The mean radius and inner probability of a valence electron in Hellmann's pseudopotential, for l = 1

One particle moves in the 3D continuum with H = −½∇² + V, where V = −1/r + 2 exp(−r)/r. Its lowest state with angular momentum l = 1 is ψ, with energy E₀. Enclose the mean radius ⟨r⟩ and the inner probability P that r < 6, using trial functions that are r exp(−κr) times a polynomial of n terms. Bounds are rounded outwards. Widths are taken from the printed bounds; other table entries, intermediate steps and diagnostics use unrounded values.

The bound τ is rounded up, except where it multiplies another number. The table's energies E are rounded up too.

The core term is positive, so V ≥ −1/r, and the second l = 1 level is at least that Coulomb problem's, β = −1/18.

Take the radial trial function φ = g = r exp(−3r/10). Averages over the density g²r² are [rᵏ exp(−μr)] = (81/25000)(k + 4)!/(3/5 + μ)^(k + 5). Hφ = hg, with h = −2/(5r) − 9/200 + 2 exp(−r)/r. So E = [h] = −3/50 − 9/200 + 243/40960 = −20289/204800 ≈ −0.099067, and [h²] ≈ 3/625 + 27/5000 + 81/40000 − 81/32000 − 0.0005339355 + 81/54925 ≈ 0.0106346, which before rounding leaves the variance σ² ≈ 0.00082021. By Temple and Eckart, φ's angle to ψ has tan θ ≤ τ = σ/(β − E) = 0.028639/0.043512 ≈ 0.6582.

A small angle alone does not bound an unbounded A. But expanding ⟨ψ|A|φ⟩ about either state shows that their means differ by at most τ(Δ + Δ_ψ), where Δ and Δ_ψ are the standard deviations of A in φ and ψ. For A = r, φ has ⟨A⟩ = 25/3 ≈ 8.333 and ⟨A²⟩ = 250/3, so Δ = 3.727. The gap limits ψ's spread: Aψ's excited part has the energy ½⟨A′²⟩, so Δ_ψ² ≤ ⟨A′²⟩/(2(β − E)) ≤ 3.390². So ⟨A⟩ ≤ 8.333 + 0.6582×(3.727 + 3.390) ≈ 13.02. From below, A ≥ 0 is enough (Weinhold): ⟨A⟩ ≥ ⟨ψ|A|φ⟩²/8.333 ≥ (8.333 − 0.6582×3.727)²/(8.333(1 + τ²)) ≈ 2.895.

In φ, P = 1 − (16159/625) exp(−18/5) ≈ 0.2936 = sin²(0.5726). A projector's angle changes by at most θ ≤ 0.5822, so P lies in [0.000, 0.837].

Each row takes the round κ with the least τ, in a range set by a numerical estimate of ⟨r⟩, with round coefficients up to n = 2 and Ritz vectors beyond, all evaluated in exact rationals. The times leave out the search:
n | κ | ms | E | σ | τ | ⟨r⟩ in φ | in ψ | P in φ | in ψ
1 | 3/10 | 0.5 | −0.0990673 | 0.0286 | 0.659 | 8.333 | [2.8, 13.1] | 0.2936 | [0.000, 0.837]
2 | 3/5 | 0.9 | −0.105637 | 0.00988 | 0.198 | 5.679 | [4.66, 6.74] | 0.6061 | [0.412, 0.784]
3 | 3/5 | 2 | −0.106227 | 0.00904 | 0.179 | 6.045 | [5.06, 7.03] | 0.5416 | [0.366, 0.712]
4 | 1/2 | 4 | −0.106338 | 0.00322 | 0.0634 | 6.141 | [5.80, 6.50] | 0.5351 | [0.471, 0.598]
6 | 2/3 | 4 | −0.106350 | 0.00198 | 0.0391 | 6.138 | [5.93, 6.36] | 0.5347 | [0.495, 0.574]
8 | 3/4 | 7 | −0.106351 | 0.000368 | 0.00726 | 6.138 | [6.101, 6.180] | 0.5344 | [0.527, 0.542]
12 | 4/5 | 15 | −0.106351 | 1.51×10⁻⁵ | 0.000297 | 6.1385 | [6.1370, 6.1403] | 0.53445 | [0.53415, 0.53475]

The last intervals are 0.054% and 0.11% of their middles wide. Finite differences (uncertified) give ⟨r⟩ = 6.139 and P = 0.5344, and the rest of the spectrum from −0.0497, so β keeps 90% of the gap. The worked φ's true tan θ is 0.37, against 0.66. For ⟨r⟩, the true Δ_ψ is 2.51, against the last row's bound of 3.14.